Bose–Hubbard model on the chain of linked triangles at filling 3/2

Each site of the infinite chain of linked triangles (each triangle has a base AA and a tip B, and a link joins each base to the next) holds any number of bosons, n = b†b. An A site (2/3 of all) has 1 tip bond, 1 base bond and 1 link bond, and a B site has 2 tip bonds.
H = −Σ_tip K_ij − ½ Σ_base K_ij − ¼ Σ_link K_ij + Σ u_i, with K_ij = b_i†b_j + h.c. and u = 15n(n − 1).
Bound e, the lowest energy per site at mean density ⟨n⟩ = 3/2.

Bounds and percentage ranges are rounded outwards (lower ends down, upper ends up). Gaps and other percentages come from the printed numbers.

Anderson's bound writes H as a sum of overlapping cluster Hamiltonians h, each at least its lowest level. A chemical potential handles the density: replacing u by v = u − 30n shifts e by −45. Each h conserves N = Σ n, so small N can be diagonalized (levels at or near the minimum are rounded down, to certified floors). For the tail of large N, h is bounded by a sum of one-site floors, since ±K_ij ≤ n_i + n_j.
A tip bond, from A to B, has h = −K₁₂ + (4/7)v₁ + ½v₂. On |0, 3⟩, |1, 2⟩, |2, 1⟩, |3, 0⟩ it is [0, −√3, 0, 0; −√3, −225/7, −2, 0; 0, −2, −225/7, −√3; 0, 0, −√3, 0]. For N = 0…4 the lowest levels are 0, −17.537, −32.389, −34.2305, −32.863. For whole n the floor is (60/7)n² − (187/7)n ≥ 20n − 63 on A and 7.5n² − 23.5n ≥ 20n − 63 on B, so h ≥ 20N − 126, which is at least −26 from N = 5 on.
A base bond has h = −½K₁₂ + (2/7)(v₁ + v₂). On |2, 1⟩, |3, 0⟩ (symmetrized) it is [−127/7, −½√3; −½√3, 0]. For N = 0…4 the lowest levels are 0, −9.071, −17.258, −18.1842, −17.481. For whole n the floor is (30/7)n² − (187/14)n ≥ 8n − 179/7 on each end, so h ≥ 8N − 358/7, which is at least −11.1429 from N = 5 on.
A link bond has 1/2 times the h of a base bond.
So e ≥ 45 + 2/3 × (−34.2305) + 1/3 × (−18.1842) + 1/3 × (−9.0921) ≥ 13.087.

For the star of bonds around an A site, let h be 0.42u − 12.5n at the centre, plus 0.12u − 3.45n − 0.28K for its tip neighbour, plus 0.13u − 3.8n − 0.25K for its base neighbour, plus 0.06u − 1.7n − 0.125K for its link neighbour. For N = 0…8 the lowest levels are 0, −12.517, −16.357, −19.851, −21.571, −22.19, −22.2203, −22.045, −21.347. For whole n the floor is 6.3n² − 19.455n ≥ 3n − 19.71 on the centre, 1.8n² − 5.53n ≥ 3n − 9.86 on one tip, 1.95n² − 6n ≥ 3n − 10.2 on one tip and 0.9n² − 2.725n ≥ 3n − 9.075 on one tip, so h ≥ 3N − 48.845, which is at least −21.845 from N = 9 on.
For the star of bonds around a B site, let h be 0.76u − 22.5n at the centre, plus the mean of 0.78u − 22.8n − 1.44K over its 2 tip neighbours. For N = 0…6 the lowest levels are 0, −22.593, −34.208, −45.568, −47.1871, −47.053, −45.19. For whole n the floor is 11.4n² − 35.34n ≥ 9n − 43.08 on the centre and 5.85n² − 17.97n ≥ 9n − 30.54 on each of 2 tips, so h ≥ 9N − 104.16, which is at least −41.16 from N = 7 on.
The stars add up to H with u replaced by u − 29.4n, so e ≥ 44.1 + 2/3 × (−22.2203) + 1/3 × (−47.1871) ≥ 13.557.

Trial states bound e from above. The best Gutzwiller product of one-site states that was found has probabilities P(0), P(1), … ≈ 0.001, 0.502, 0.494, 0.003, <0.001, … with |⟨b⟩| = 0.79 on A, and 0.001, 0.498, 0.497, 0.004, <0.001, … with |⟨b⟩| = 0.80 on B. From its unrounded amplitudes, on-site energy 15.1222 and hopping −1.157 give e ≤ 13.966. Products of clusters of 2 sites, holding 1/2 of the tip bonds and 1/2 of the link bonds, give 13.877. Matrix-product states of bond dimension 2, 4, 8 and 12 give 13.720, 13.678, 13.674 and 13.672.

In the table, a cluster's bonds first have equal weights within a class, each with its share of its ends. Then each u, n and bond gets its own weight. The chemical potential is optimized for every entry. Sectors up to the listed N (lower for a row's smaller clusters) are certified one by one, on symmetric states, which hold the lowest level by Perron–Frobenius. A double star is a bond and every bond that touches it. A star's rim is the bonds among its tips. 'With all neighbours' adds every adjacent site, and all bonds among them. A ball of radius 2 has the sites within two steps of one, and their bonds. Gaps from the reweighted bounds to 13.672 are relative to T = 1.46, the size of the hopping energy in the matrix-product state.
clusters | sites | N ≤ | states in the largest sector | e ≥ (equal) | e ≥ (reweighted) | gap | seconds
bonds | 2, 2, 2 | 24 | 25 | 13.087 | 13.087 | 40% | 0.3
triangles + link bonds | 3, 2 | 8 | 25 | 13.555 | 13.556 | 7.9% | 0.08
stars | 4, 3 | 10 | 286 | 13.579 | 13.581 | 6.2% | 0.4
stars with their rims | 4, 3 | 10 | 286 | 13.598 | 13.607 | 4.5% | 0.8
triangles with all neighbours | 5 | 13 | 1204 | 13.636 | 13.638 | 2.3% | 0.8
double stars | 4, 5, 6 | 15 | 7752 | 13.590 | 13.637 | 2.4% | 4
bonds with all neighbours | 4, 5, 6 | 15 | 7752 | 13.626 | 13.639 | 2.3% | 3
balls of radius 2 | 7, 5 | 17 | 100947 | 13.642 | 13.653 | 1.3% | 170

Once averaged over the lattice's symmetries, a state has the same ⟨n⟩, ⟨u⟩ and ⟨K⟩ throughout each class, and reweighting exploits that. The optimum of the equally weighted balls of radius 2 has these uncertified averages (leaving out a cluster whose bonds' best weights are nearly 0, where any missing share lies):
part | averages | its best share of the class's u or K
α: 1 A site of degree 3 | ⟨n⟩ = 1.50, ⟨u⟩ = 15.01 | 0.34
β: 1 B site of degree 2 | ⟨n⟩ = 1.51, ⟨u⟩ = 15.46 | 0.67
γ: 1 A site of degree 3 | ⟨n⟩ = 1.50, ⟨u⟩ = 15.09 | 0.29
δ: 1 A site of degree 3 | ⟨n⟩ = 1.52, ⟨u⟩ = 15.71 | 0.21
ε: 1 A site of degree 1 | ⟨n⟩ = 1.51, ⟨u⟩ = 15.35 | 0.02
ζ: 1 B site of degree 2 | ⟨n⟩ = 1.52, ⟨u⟩ = 15.84 | 0.32
η: 1 A site of degree 2 | ⟨n⟩ = 1.52, ⟨u⟩ = 15.86 | 0.13
1 tip bond α–β | ⟨K⟩ = 1.72 | 0.35
1 base bond α–γ | ⟨K⟩ = 1.51 | 0.66
1 link bond α–δ | ⟨K⟩ = 0.90 | 0.68
1 tip bond β–γ | ⟨K⟩ = 1.70 | 0.31
1 link bond γ–ε | ⟨K⟩ = 1.42 | 0.32
1 tip bond δ–ζ | ⟨K⟩ = 1.71 | 0.19
1 base bond δ–η | ⟨K⟩ = 1.54 | 0.33
1 tip bond ζ–η | ⟨K⟩ = 1.76 | 0.14
After reweighting, ⟨u⟩ = 14.99 on A sites, ⟨u⟩ = 15.44 on B sites, ⟨K⟩ = 1.71 on tip bonds, ⟨K⟩ = 1.50 on base bonds and ⟨K⟩ = 1.14 on link bonds. Leaving the weights of n, of u or of the bonds unoptimized gives 13.647, 13.647 or 13.643. With all weights free, also making equivalent sites agree on every P(n) up to n = 5 is inconclusive, as that search ended with a weaker bound. Thus 13.653 ≤ e ≤ 13.672, and the Gutzwiller bound is too high by 20% to 22% of T.

With the hopping scaled by s, using reweighted triangles with all neighbours:
s | e ≥ | Gutzwiller e ≤ | its largest |⟨b⟩|
1/4 | 14.687 | 14.764 | 0.73
1/2 | 14.355 | 14.513 | 0.75
3/4 | 14.005 | 14.247 | 0.78
5/4 | 13.255 | 13.669 | 0.82
3/2 | 12.856 | 13.356 | 0.85
2 | 12.019 | 12.685 | 0.89
As e is concave in s, the true hopping energy at s = 1 is at least (12.856 − 13.672)/0.5 = −1.632 and at most (13.672 − 14.355)/0.5 = −1.366.